The occupation of π₁₀ in tetracene from density matrices under an energy cap

Tetracene, C₁₈H₁₂, has the SMILES c1ccc2cc3cc4ccccc4cc3cc2c1, whose order numbers its heavy atoms. It is held planar, with these (y, z) in Å and their images under y → −y and z → −z: C1 (−0.72, −4.89), C3 (1.41, −3.71), C4 (0.73, −2.45), C5 (1.41, −1.24), C6 (0.73, 0). Hydrogens lie on the outer bisectors, with C–H = 1.09 Å. Ĥ is the Coulomb Hamiltonian of 8 of its 18 valence π electrons (112 electrons in all are frozen) in 8 orbitals: π₆² π₇² π₈² π₉² of Hartree–Fock (RHF) in 6-31G, and the lowest 4 of the 9 virtual π combinations closest to the STO-3G space. Its rounded integrals define a finite-basis problem, not the continuum one. Energies are in mEh, with totals counted from E(RHF) = −688.392 Eh. The Fock levels are π₆ −377, π₇ −313, π₈ −302 (14% each on C15 and C6), π₉ −233, π₁₀ 103, π₁₁ 186 (14% each on C15 and C6), π₁₂ 198 and π₁₃ 278. Percentages are uncertified weights of orbitals on atoms and, below, of vectors in excitations i → a of the RHF determinant (only the largest are listed).

ψ is the lowest of 468 ¹Ag states (in D₂h), and A is the occupation of π₁₀, the number of electrons in that orbital. Operators are projected on these states. Enclose ⟨A⟩ in ψ by semidefinite programs over the 316 elements of the one- and two-electron density matrices, given the electron number N, the spin S and an upper bound U on the energy. Bounds are rounded outwards. Widths are taken from the printed bounds; other table entries, intermediate steps and diagnostics use unrounded values.

The one-electron matrix of A has the rounded eigenvalues 0 (×7), 1. Filling the unrounded ones from either end with 4 pairs gives A₋ = 0 ≤ A ≤ A₊ = 2. Every state has ⟨O†O⟩ ≥ 0 for O ~ aa (D), a†a† (Q) and a†a (G), and ⟨O†O + OO†⟩ ≥ 0 for aaa (T1) and a†aa (T2). For O ~ a†a that keep its spin and spatial symmetry, the eigenstate ψ also obeys 4 Brillouin equations ⟨[Ĥ, O]⟩ = 0 (B) and, being the lowest, stability, ⟨[O†, [Ĥ, O]]⟩ ≥ 0 (St). So ⟨A⟩ lies between the extremes of A over all density matrices that pass these tests and have ⟨Ĥ⟩ ≤ U; no gap is needed. With U = −42.42, from full CI, verified dual solutions give these intervals, whose widths are in units of 0.0663, the distance from RHF's 0 to the uncertified true 0.0663:
conditions | largest block | seconds | energy ≥ | ⟨A⟩ | width
D and occupations ≤ 2 | 12 | 0.28 | −1057 | [A₋, A₊] | 30
DQ | 12 | 0.44 | −277 | [A₋, 1.82] | 27
DQG | 16 | 0.82 | −50.5 | [0.01, 0.21] | 3.0
DQG + B | 16 | 0.85 | −50.5 | [0.01, 0.21] | 3.0
DQG + T1 + T2 | 128 | 21 | −42.63 | [0.053, 0.083] | 0.45
DQG + T1 + T2 + B | 128 | 24 | −42.63 | [0.053, 0.083] | 0.45

B removes under 3% of the DQG width. It cannot raise the energy bound, since the relaxed set is closed under orbital rotations. T1 and T2 take the distance from that bound to U from 8.08 to 0.21, for which a square-root law predicts a width of 0.2×√(0.21/8.08) ≈ 0.032; it is 0.03. Keeping occupations between 0 and 2, DQG + B gives [0.00, 0.27] without D, [0.01, 0.23] without Q and [A₋, 1.77] without G.

On states of this N and S, with the squares O†O sorted by O's spin, the DQG certificates read, with rounded multipliers, A − 0.01 ⪰ 0.00189(U − Ĥ) + squares, whose mean in ψ includes 49% from singlet G, 24% from triplet G and 12% from triplet D; and 0.21 − A ⪰ 0.0107(U − Ĥ) + squares, whose mean in ψ includes 48% from singlet G, 21% from triplet G and 15% from singlet D. DQG's extreme one-electron density matrices (uncertified) differ most in:
element | of A | at the minimum | in ψ | at the maximum
π₁₀ | 1 | 0.014 | 0.066 | 0.202
π₉ | 0 | 1.980 | 1.935 | 1.804
π₇ | 0 | 1.977 | 1.965 | 1.946
π₁₂ | 0 | 0.027 | 0.035 | 0.051
The minimum has |⟨[Ĥ, O]⟩| = 1.8 for the rotation of π₁₀ into π₁₃, and a violated doublet T2 condition, led by a†(π₁₂) a(π₁₃) a(π₇). The maximum has |⟨[Ĥ, O]⟩| = 1.5 for the rotation of π₁₀ into π₁₃, and a violated doublet T2 condition, led by a†(π₈) a(π₇) a(π₁₀).

Looser caps give these intervals, beside the extremes over genuine states under the same cap:
cap U | all ¹Ag states (uncertified) | DQG | DQG + B | DQG + B + St
none | – | [A₋, A₊] | [A₋, A₊] | [A₋, A₊]
0 (RHF) | [0.00, 0.47] | [A₋, 0.55] | [A₋, 0.55] | [A₋, 0.55]
−40.3 (CISD) | [0.030, 0.122] | [0.01, 0.23] | [0.01, 0.23] | [0.01, 0.23]
−42.42 (full CI) | [0.0633, 0.0693] | [0.01, 0.21] | [0.01, 0.21] | [0.01, 0.21]